Exactly solvable pieces for the spin-1/2 Heisenberg model on a partly triangle-decorated martini lattice, J = (1, 2/3, 1/3)

Spins 1/2 sit on the infinite martini lattice with an extra site joined to both ends of each bond of one kind. Its 2D cell has seven sites (A1 to A3, B, C1 to C3), and B(0,−1) is B shifted by (0,−1) cells. Each cell's twelve bonds form three symmetry classes:
class 1, J₁ = 1: A1–A2, A1–A3, A2–A3 (original bonds, making triangles)
class 2, J₂ = 2/3: A1–C1, A1–C2, A2–C1, A2–C3, A3–C2, A3–C3 (making hexagons)
class 3, J₃ = 1/3: A1–B(0,−1), A2–B, A3–B(−1,0) (original bonds, making three-arm stars)
H = Σ J Sᵢ·Sⱼ counts each bond once, with ħ = 1. Bound the ground-state energy per site, e.

Decimal bounds are rounded outwards (lower ones down, upper ones up). Gaps and percentages come from the printed numbers.

Let cₖ be the mean of ⟨S·S⟩ over class k. The classes have 3/7, 6/7 and 3/7 bonds per site, so e = (3/7)c₁ + (4/7)c₂ + (1/7)c₃. An operator inequality on a small piece, averaged over its symmetry copies, constrains c₁, c₂ and c₃ in any state. Minimizing e under such constraints gives a lower bound. A piece's sites are numbered as listed, and a sum of spins shares its letter with its quantum number.

Single bonds allow −3/4 ≤ c₁, c₂, c₃ ≤ 1/4, so e ≥ −6/7, with the optimum c = (−3/4, −3/4, −3/4).

Stars.
(a) On the four-arm star {A1, A2, A3, C1, C2}, K = S₂+S₃+S₄+S₅ and T = S₁+K give S₁·K = (1/2)T(T+1) − (1/2)K(K+1) − 3/8, with minimum −3/2 at (K, T) = (2, 3/2) (next −1 at (1, 1/2), then 0 at (0, 1/2)). Its bonds 1–2, 1–3 (class 1) and 1–4, 1–5 (class 2) give 2c₁ + 2c₂ ≥ −3/2, which the last optimum's −3 violates.
(b) The four-arm star {A1, A2, C1, C2, B(0,−1)} has the levels of (a). Its bonds 1–2 (class 1), 1–3, 1–4 (class 2) and 1–5 (class 3) give c₁ + 2c₂ + c₃ ≥ −3/2, which the last optimum's −3 violates.
By (a) and (b), e = (1/7)(2c₁ + 2c₂) + (1/7)(c₁ + 2c₂ + c₃) ≥ −3/14 − 3/14 = −3/7, now at c = (−1/4, −1/2, −1/4).

Simplices.
(c) On the triangle {A1, A2, A3}, T = S₁+S₂+S₃ gives S₁·S₂ + S₁·S₃ + S₂·S₃ = (1/2)T(T+1) − 9/8, with minimum −3/4 at T = 1/2 (next 3/4 at 3/2). Its three bonds of class 1 give 3c₁ ≥ −3/4, which the last optimum's −3/4 just meets.
(d) The triangle {A1, A2, C1} has the levels of (c). Its bonds 1–2 (class 1) and 1–3, 2–3 (class 2) give c₁ + 2c₂ ≥ −3/4, which the last optimum's −5/4 violates.
The new optimum also rests on a piece of an earlier kind.
(e) On the three-arm star {B, A2, A1(0,1), A3(1,0)}, K = S₂+S₃+S₄ and T = S₁+K give S₁·K = (1/2)T(T+1) − (1/2)K(K+1) − 3/8, with minimum −5/4 at (K, T) = (3/2, 1) (next −3/4 at (1/2, 0), then 1/4 at (1/2, 1)). Its three bonds of class 3 give 3c₃ ≥ −5/4, which the last optimum's −3/4 satisfies.
By (e), (c) and (d), e = (1/21)(3c₃) + (1/21)(3c₁) + (2/7)(c₁ + 2c₂) ≥ −5/84 − 1/28 − 3/14 = −13/42, now at c = (−1/4, −1/4, −5/12).

Complete multipartite pieces gain nothing, as c = (−1/4, −1/4, −5/12) still satisfies the one inequality kept for these pieces: 2c₁ + 2c₂ ≥ −2, from equal weights on the square {A1, A2, A3, C1} (opposite corners first).

Pieces with weighted inner bonds.
(f) On the 6-site piece {A1, B(0,−1), A2, C1, A3, C2}, K = S₃+S₄, L = S₅+S₆, M = S₂+K+L and T = S₁+M give 2S₁·M + S₅·S₆ + S₃·S₄ = T(T+1) − M(M+1) + (1/2)L(L+1) + (1/2)K(K+1) − 9/4, with minimum −3 at (K, L, M, T) = (0, 0, 1/2, 0), (0, 1, 3/2, 1) and (1, 1, 5/2, 2) (next −2 at (0, 1, 1/2, 0) and (1, 1, 3/2, 1)), up to swapping like groups of sites. Its bonds 1–3, 1–5 (class 1), 1–4, 1–6, 3–4, 5–6 (class 2) and 1–2 (class 3), counted with their weights, give 4c₁ + 6c₂ + 2c₃ ≥ −3, which the last optimum's −10/3 violates.
By (c), (d) and (f), e = (1/42)(3c₁) + (1/14)(c₁ + 2c₂) + (1/14)(4c₁ + 6c₂ + 2c₃) ≥ −1/56 − 3/56 − 3/14 = −2/7, now at c = (−1/4, −1/4, −1/4).

Trial states give upper bounds.
Point the spins in a plane, with A1 at 0°, A2 at 120°, A3 at 240°, B at 300°, C1 at 240°, C2 at 120°, C3 at 0°, and turn them by 240° and 120° per cell along the two axes. Then c₁ = (1/4)cos 120°, c₂ = (1/4)cos 120° and c₃ = (1/4)cos 180°, so e ≤ −9/56 < −0.1607.
Put A3, B and C1 down and A1, A2, C2 and C3 up, reversing with each step along the first axis. Then 2 of 3, 4 of 6 and 3 of 3 bonds are antiparallel, so c = (−1/12, −1/12, −1/4) and e ≤ −5/42 < −0.1190.
On each antiparallel bond, with i up and j down, now apply exp(−2iθ SˣᵢSʸⱼ), and write s = sin θ, u = cos θ. These gates commute, and a partner of spin S shortens a site's mean spin by u^(2S). Summing 2S over a site's partners gives m = 3 (A1, A2, B), 5 (A3), 2 (C1) and 1 (C2, C3). With g = uᵐ⁻¹, a gated bond's ⟨S·S⟩ is multiplied by gᵢgⱼ + s(gᵢ + gⱼ), and any other's by u^(2S) for each partner that its ends don't share:
  c₁ = (1/12)u² − (1/6)u⁶ − (1/6)su² − (1/6)su⁴
  c₂ = (1/12)u² − (1/12)u³ − (1/12)u⁴ − (1/12)s − (1/12)su − (1/12)su² − (1/12)su⁴
  c₃ = −(1/6)u⁴ − (1/12)u⁶ − (5/12)su² − (1/12)su⁴
At s = 0.38, c ≈ (−0.1336, −0.1669, −0.3329) and e ≤ −0.2001.
Or isolate the bonds {A1, C1}, {A2, C3} and {A3, C2}, repeated in every cell, and leave the other spin unpolarized. Rotation-averaged ground states make all other bonds vanish. So e ≤ (−3 × 1/2)/7 = −3/14 < −0.2142.

Each row keeps the pieces above it, except in the last column. Gaps run from the exact fractions above to the −3/14 of the product of pieces, relative to its magnitude.
pieces added | inequalities kept for these pieces (the strongest for each left side) | e ≥ | gap | e ≥ from these and single bonds
single bonds | 6 | −0.8572 | 300% | −0.8572
stars | 14 | −0.4286 | 100% | −0.4286
simplices | 2 | −0.3096 | 44% | −0.3572
complete multipartite pieces | 1 | −0.3096 | 44% | −0.6429
pieces with weighted inner bonds | 33 | −0.2858 | 33% | −0.2858
The last column also rests on:
  4c₁ + 2c₂ ≥ −3/2, from weights 2 (3–4) and 1 (1–3, 1–4, 2–3, 2–4) on the braced square {A3, C1, A1, A2}
  2c₁ + 4c₂ ≥ −3/2, from weights 1 (1–2, 1–3, 1–4, 1–5, 2–3, 4–5) on the bow tie {A1, A2, C1, A3, C2}
  for simplices, e = (1/7)c₃ + (1/21)(3c₁) + (2/7)(c₁ + 2c₂) ≥ −3/28 − 1/28 − 3/14 = −5/14
  for complete multipartite pieces, e = (1/7)c₂ + (1/7)c₃ + (3/14)(2c₁ + 2c₂) ≥ −3/28 − 3/28 − 3/7 = −9/14
  for pieces with weighted inner bonds, e = (1/42)(4c₁ + 2c₂) + (1/42)(2c₁ + 4c₂) + (1/14)(4c₁ + 6c₂ + 2c₃) ≥ −1/28 − 1/28 − 3/14 = −2/7
Of the inequalities kept in all rows together, 41 aren't printed above, as no bound in the table needs them.

So −0.2858 ≤ e ≤ −0.2142. The product of pieces, with c = (0, −3/8, 0), leaves slack 3/4 in (c), 0 in (d) and 3/4 in (f). Multiplied by 1/42, 1/14 and 1/14, that is 25%, 0% and 75% of the gap of 1/14. With e ≤ −3/14, single bonds and the lettered inequalities force c₁ ≥ −0.250; −0.500 ≤ c₂ ≤ −0.083; c₃ ≥ −0.417.

Varying J₃ alone needs no new inequality. The bound is then a broken line:
J₃ | optimal c | e ≥
0 to 4/9 | (−1/4, −1/4, −1/4) | −1/4 − (3/28)J₃
4/9 to 2 | (−1/4, −7/36, −5/12) | −55/252 − (5/28)J₃